Testing second-order perturbation theory for a hindered plane rotor

(a) A plane rotor has H = −d²/dθ² + V with V = −2 cos θ − 4 cos 2θ, on 2π-periodic functions and in units of its rotational constant. E₀ is its lowest energy. Let C be the energy through second order in P = V. First order is too high and the second-order term is negative, which suggests E₀ ≥ C. Prove or refute this.
(b) As in (a), with V = −2 cos θ − 6 cos 2θ.

Bounds are rounded outwards (lower ones down, upper ones up). Gaps and percentages come from the rounded numbers as printed.

(a) The ground state has no node, so work among states even in θ. With c = cos θ ∈ [−1, 1], V = −8c² − 2c + 4.

Without P = −8c² − 2c + 4 the state is φ = 1, at energy 0. Averaging over the normalized measure, ⟨cⁿ⁺²⟩/⟨cⁿ⟩ = (n + 1)/(n + 2) and odd moments vanish, so ⟨c²⟩ = 1/2 and ⟨c⁴⟩ = 3/8. Then the first order is ⟨−8c² − 2c + 4⟩ = −4 + 4 = 0. The correction gφ solves −g″ = 8c² + 2c − 4, and matching powers gives g = 2c² + 2c. The second order is
  ⟨gP⟩ = ⟨−16c⁴ − 20c³ + 4c² + 8c⟩ = −6 + 2 = −4
so C = −4.

For real W(θ), integrating ‖ψ′ + Wψ‖² by parts gives H = A†A + U, with A = d/dθ + W and U = V + W′ − W². As A†A ≥ 0, E₀ ≥ inf U, and a number lies under U if the difference can be written with no negative term. With W = ac sin θ, U = a²c⁴ + (−a² + 2a − 8)c² − 2c + 4 − a, and inf U is largest near a = 2.48. For W = (5c/2) sin θ,
  W′ = 5c² − 5/2 and W² = 25c²/4 − 25c⁴/4
  U = 25c⁴/4 − 37c²/4 − 2c + 3/2
  U + 15/4 = 25c⁴/4 − 37c²/4 − 2c + 21/4 = (25/4)(c² − 4/5)² + (1 − c)(5/4 − 3c/4) ≥ 0
so E₀ ≥ −15/4 = −3.75. That exceeds C, so the claim is true here.

Upper bound. The mean energy of any trial state is at least E₀. Take ψ = 1 + 2c, so that ψ′ = −2 sin θ. Averaging over the normalized measure, ⟨cⁿ⁺²⟩/⟨cⁿ⟩ = (n + 1)/(n + 2) and odd moments vanish, so ⟨c²⟩ = 1/2 and ⟨c⁴⟩ = 3/8. Then
  norm = ⟨4c² + 4c + 1⟩ = 2 + 1 = 3
  kinetic = ⟨−4c² + 4⟩ = −2 + 4 = 2
  potential = ⟨−32c⁴ − 40c³ + 14c + 4⟩ = −12 + 4 = −8
and E₀ ≤ (2 − 8)/3 = −2.

A more flexible state does better. Take ψ = 1 + 7c + 8c², so that ψ′ = (−16c − 7) sin θ. With ⟨c⁶⟩ = 5/16 as well,
  norm = ⟨64c⁴ + 112c³ + 65c² + 14c + 1⟩ = 24 + 65/2 + 1 = 115/2
  kinetic = ⟨−256c⁴ − 224c³ + 207c² + 224c + 49⟩ = −96 + 207/2 + 49 = 113/2
  potential = ⟨−512c⁶ − 1024c⁵ − 488c⁴ + 206c³ + 224c² + 54c + 4⟩ = −160 − 183 + 112 + 4 = −227
and E₀ ≤ (113/2 − 227)/(115/2) = −341/115 < −2.96.

So −3.75 ≤ E₀ ≤ −2.96, a gap of 29% of the zero-point energy (2.75). Numerically (uncertified) E₀ ≈ −3.250. On the same scale the lower bound misses it by 18%, and the upper bounds −2.00 and −2.96 by 45% and 11%. C = −4 lies below the numerical E₀ by 27% of that scale.

(b) With c = cos θ ∈ [−1, 1], V = −12c² − 2c + 6.

Without P = −12c² − 2c + 6 the state is φ = 1, at energy 0. Averaging over the normalized measure, ⟨cⁿ⁺²⟩/⟨cⁿ⟩ = (n + 1)/(n + 2) and odd moments vanish, so ⟨c²⟩ = 1/2 and ⟨c⁴⟩ = 3/8. Then the first order is ⟨−12c² − 2c + 6⟩ = −6 + 6 = 0. The correction gφ solves −g″ = 12c² + 2c − 6, and matching powers gives g = 3c² + 2c. The second order is
  ⟨gP⟩ = ⟨−36c⁴ − 30c³ + 14c² + 12c⟩ = −27/2 + 7 = −13/2
so C = −13/2 = −6.5.

With W = ac sin θ, U = a²c⁴ + (−a² + 2a − 12)c² − 2c + 6 − a, and inf U is largest near a = 3.08. For W = 3c sin θ,
  W′ = 6c² − 3 and W² = 9c² − 9c⁴
  U = 9c⁴ − 15c² − 2c + 3
  U + 21/4 = 9c⁴ − 15c² − 2c + 33/4 = 9(c² − 5/6)² + 2(1 − c) ≥ 0
so E₀ ≥ −21/4 = −5.25. That exceeds C, so the claim is true here.

Upper bound. Take ψ = 1 + 3c, so that ψ′ = −3 sin θ. Averaging over the normalized measure, ⟨cⁿ⁺²⟩/⟨cⁿ⟩ = (n + 1)/(n + 2) and odd moments vanish, so ⟨c²⟩ = 1/2 and ⟨c⁴⟩ = 3/8. Then
  norm = ⟨9c² + 6c + 1⟩ = 9/2 + 1 = 11/2
  kinetic = ⟨−9c² + 9⟩ = −9/2 + 9 = 9/2
  potential = ⟨−108c⁴ − 90c³ + 30c² + 34c + 6⟩ = −81/2 + 15 + 6 = −39/2
and E₀ ≤ (9/2 − 39/2)/(11/2) = −30/11 < −2.72.

A more flexible state does better. Take ψ = 1 + 15c + 20c², so that ψ′ = (−40c − 15) sin θ. With ⟨c⁶⟩ = 5/16 as well,
  norm = ⟨400c⁴ + 600c³ + 265c² + 30c + 1⟩ = 150 + 265/2 + 1 = 567/2
  kinetic = ⟨−1600c⁴ − 1200c³ + 1375c² + 1200c + 225⟩ = −600 + 1375/2 + 225 = 625/2
  potential = ⟨−4800c⁶ − 8000c⁵ − 1980c⁴ + 2710c³ + 1518c² + 178c + 6⟩ = −1500 − 1485/2 + 759 + 6 = −2955/2
and E₀ ≤ (625/2 − 2955/2)/(567/2) = −2330/567 < −4.10.

So −5.25 ≤ E₀ ≤ −4.10, a gap of 34% of the zero-point energy (3.35). Numerically (uncertified) E₀ ≈ −4.648. On the same scale the lower bound misses it by 18%, and the upper bounds −2.72 and −4.10 by 58% and 16%. C = −6.5 lies below the numerical E₀ by 55% of that scale.